Heat-bath dynamics of sequences of 5 letters with forbidden neighbours

Each site of an infinite chain holds one of a, b, c, d, e. There may be no string ce, dd, de, ec, ed or ee. All allowed configurations have equal weight. At rate 1 each site is redrawn given all the others. Bound the generator's gap Δ in equilibrium.

All bounds are rounded outwards (lower ones down, upper ones up). The percentage width comes from the printed bounds, as does the percentage after “at least”, which is rounded down.

Minus the generator is H = Σhᵢ, with projectors hᵢ = 1 − (conditional average over site i). In each context, with a dot for that site, the odds of a:b:c:d:e are
1:1:1:1:1 in a·a a·b b·a b·b
1:1:1:1:0 in a·c b·c c·a c·b c·c
1:1:1:0:0 in a·d b·d c·d d·a d·b d·c d·d
1:1:0:0:0 in a·e b·e c·e d·e e·a e·b e·c e·d e·e
The moves connect all fillings of 2 or more sites, so only constants are invariant.

Path coupling gives Δ ≥ κ if a one-site difference between two copies always heals faster, by κ, than it spreads. The same update rule extends to forbidden configurations, so the copies may pass through those. The difference heals at rate 1, and spreads at the total variation by which it shifts a neighbour's law. When the site beyond is a, b, c, d, e, that is:
difference | either side | worst total
a/b | 0, 0, 0, 0, 0 | 0
a/c | 1/5, 1/5, 0, 0, 0 | 2/5
a/d | 2/5, 2/5, 1/4, 0, 0 | 4/5
a/e | 3/5, 3/5, 1/2, 1/3, 0 | 6/5
b/c | 1/5, 1/5, 0, 0, 0 | 2/5
b/d | 2/5, 2/5, 1/4, 0, 0 | 4/5
b/e | 3/5, 3/5, 1/2, 1/3, 0 | 6/5
c/d | 1/4, 1/4, 1/4, 0, 0 | 1/2
c/e | 1/2, 1/2, 1/2, 1/3, 0 | 1
d/e | 1/3, 1/3, 1/3, 1/3, 0 | 2/3
So κ = 1 − 6/5 = −1/5, which fails.

H² is H plus anticommutators, and only nearby ones can be negative. They obey {hᵢ,hⱼ} ≥ −c(hᵢ + hⱼ), with c the largest canonical correlation below 1 between the two sites, given the rest. The leading cases, one for each nonzero value:
context | joint weights | c²
a··a | [[1,1,1,1,1], [1,1,1,1,1], [1,1,1,1,0], [1,1,1,0,0], [1,1,0,0,0]] | 3600x³ − 921x² + 58x − 1 = 0, x = 0.171
a··c | [[1,1,1,1,0], [1,1,1,1,0], [1,1,1,1,0], [1,1,1,0,0], [1,1,0,0,0]] | 240x² − 37x + 1 = 0, x = (37 + √409)/480
a··d | [[1,1,1,0,0], [1,1,1,0,0], [1,1,1,0,0], [1,1,1,0,0], [1,1,0,0,0]] | 1/15
c··c | [[1,1,1,1,0], [1,1,1,1,0], [1,1,1,1,0], [1,1,1,0,0], [0,0,0,0,0]] | 1/16
So c ≤ 0.414: H² ≥ (1 − 2c)H gives Δ ≥ 0.172.

The transfer matrix on a, b, c, d, e is [[1,1,1,1,1], [1,1,1,1,1], [1,1,1,1,0], [1,1,1,0,0], [1,1,0,0,0]]. From x(x⁴ − 3x³ − 5x² + 2x + 2) = 0 its top eigenvalue is 4.077, with eigenvector (1, 1, 0.8797, 0.7064, 0.4906). Unrounded, these give P(a) = 0.28462, P(b) = 0.28462, P(c) = 0.22024, P(d) = 0.14202, P(e) = 0.06850.

Upper bounds. A test function Σₓe^(ikx)uₓ gives Δ ≤ f/S, its Dirichlet form over its variance, per site. Below, [w] is 1 where the string w occurs and 0 elsewhere. For u = [d] at k = π, f sums probability × rate × |change|² over one direction of each move that contributes: (e→d) 0.0685 × 1/5 × 1; a(d→a)a 0.0171 × 1/5 × 1; a(d→a)b 0.0171 × 1/5 × 1; a(d→a)c 0.0151 × 1/4 × 1; a(d→b)a 0.0171 × 1/5 × 1; a(d→b)b 0.0171 × 1/5 × 1; a(d→b)c 0.0151 × 1/4 × 1; a(d→c)a 0.0171 × 1/5 × 1; a(d→c)b 0.0171 × 1/5 × 1; a(d→c)c 0.0151 × 1/4 × 1; b(d→a)a 0.0171 × 1/5 × 1; b(d→a)b 0.0171 × 1/5 × 1; b(d→a)c 0.0151 × 1/4 × 1; b(d→b)a 0.0171 × 1/5 × 1; b(d→b)b 0.0171 × 1/5 × 1; b(d→b)c 0.0151 × 1/4 × 1; b(d→c)a 0.0171 × 1/5 × 1; b(d→c)b 0.0171 × 1/5 × 1; b(d→c)c 0.0151 × 1/4 × 1; c(d→a) 0.0434 × 1/4 × 1; c(d→b) 0.0434 × 1/4 × 1; c(d→c) 0.0434 × 1/4 × 1. S is the Fourier sum of the covariances at all distances, and both come from unrounded values. The best few distinct bounds from each length of string, with k the best multiple of π/2 or π/3 for each u:
u | mean | covariance at distance 0, 1, … | k | S | f | Δ ≤
[d] | 0.142 | 0.122, −0.0202, 0.00547 | π | 0.177 | 0.110 | 0.622
[e] | 0.0685 | 0.0638, −0.00469, 0.00355 | π | 0.0823 | 0.0548 | 0.666
[a] − [d] | 0.143 | 0.406, −0.0492, 0.0183 | π | 0.555 | 0.368 | 0.664
[a] − [e] | 0.216 | 0.306, −0.0454, 0.0136 | π | 0.4360 | 0.2765 | 0.635
[ae] | 0.0343 | 0.0331, −0.00117, 0.000888 | π | 0.0377 | 0.0445 | 1.19
[cd] | 0.0434 | 0.0415, −0.00188, 0.000728 | π | 0.0466 | 0.0615 | 1.32
Optimizing u on 2, 3, 4 sites (14, 60, 241 parameters, 0.2 s) gives Δ ≤ 0.424, 0.413, 0.413 at k = π.

Lower bounds. Let εₘ be the least nonzero level of m consecutive terms with the worst fixed boundary. Terms more than 1 apart commute, so their products are ≥ 0, and ‖h‖ ≤ 1. Squaring the block and adding its translates, as Knabe did, then gives Δ ≥ (mεₘ − 1)/(m − 1). Gosset and Mozgunov's weights j(m + 1 − j) on the terms give (25/21)(ε₄ − 1/5) at m = 4. A semidefinite program also finds a γ for which H² − γH splits into positive m-term pieces and positive distant products, so Δ ≥ γ.
m | largest matrix | εₘ ≥ | that boundary | Knabe | Gosset–Mozgunov | unknowns in the program | γ | seconds
2 | 19 | 0.5862 | a…a | 0.1724 | 0.1724 | 100 | 0.244 | 0.1
3 | 79 | 0.5143 | a…a | 0.271 | 0.297 | 2137 | 0.400 | 3
4 | 320 | 0.4824 | a…a | 0.309 | 0.336 | – | not run | 0.5

So 0.400 ≤ Δ ≤ 0.413, a width of 3.1% of the upper bound. The level ε₄ exceeds Δ by at least 16%.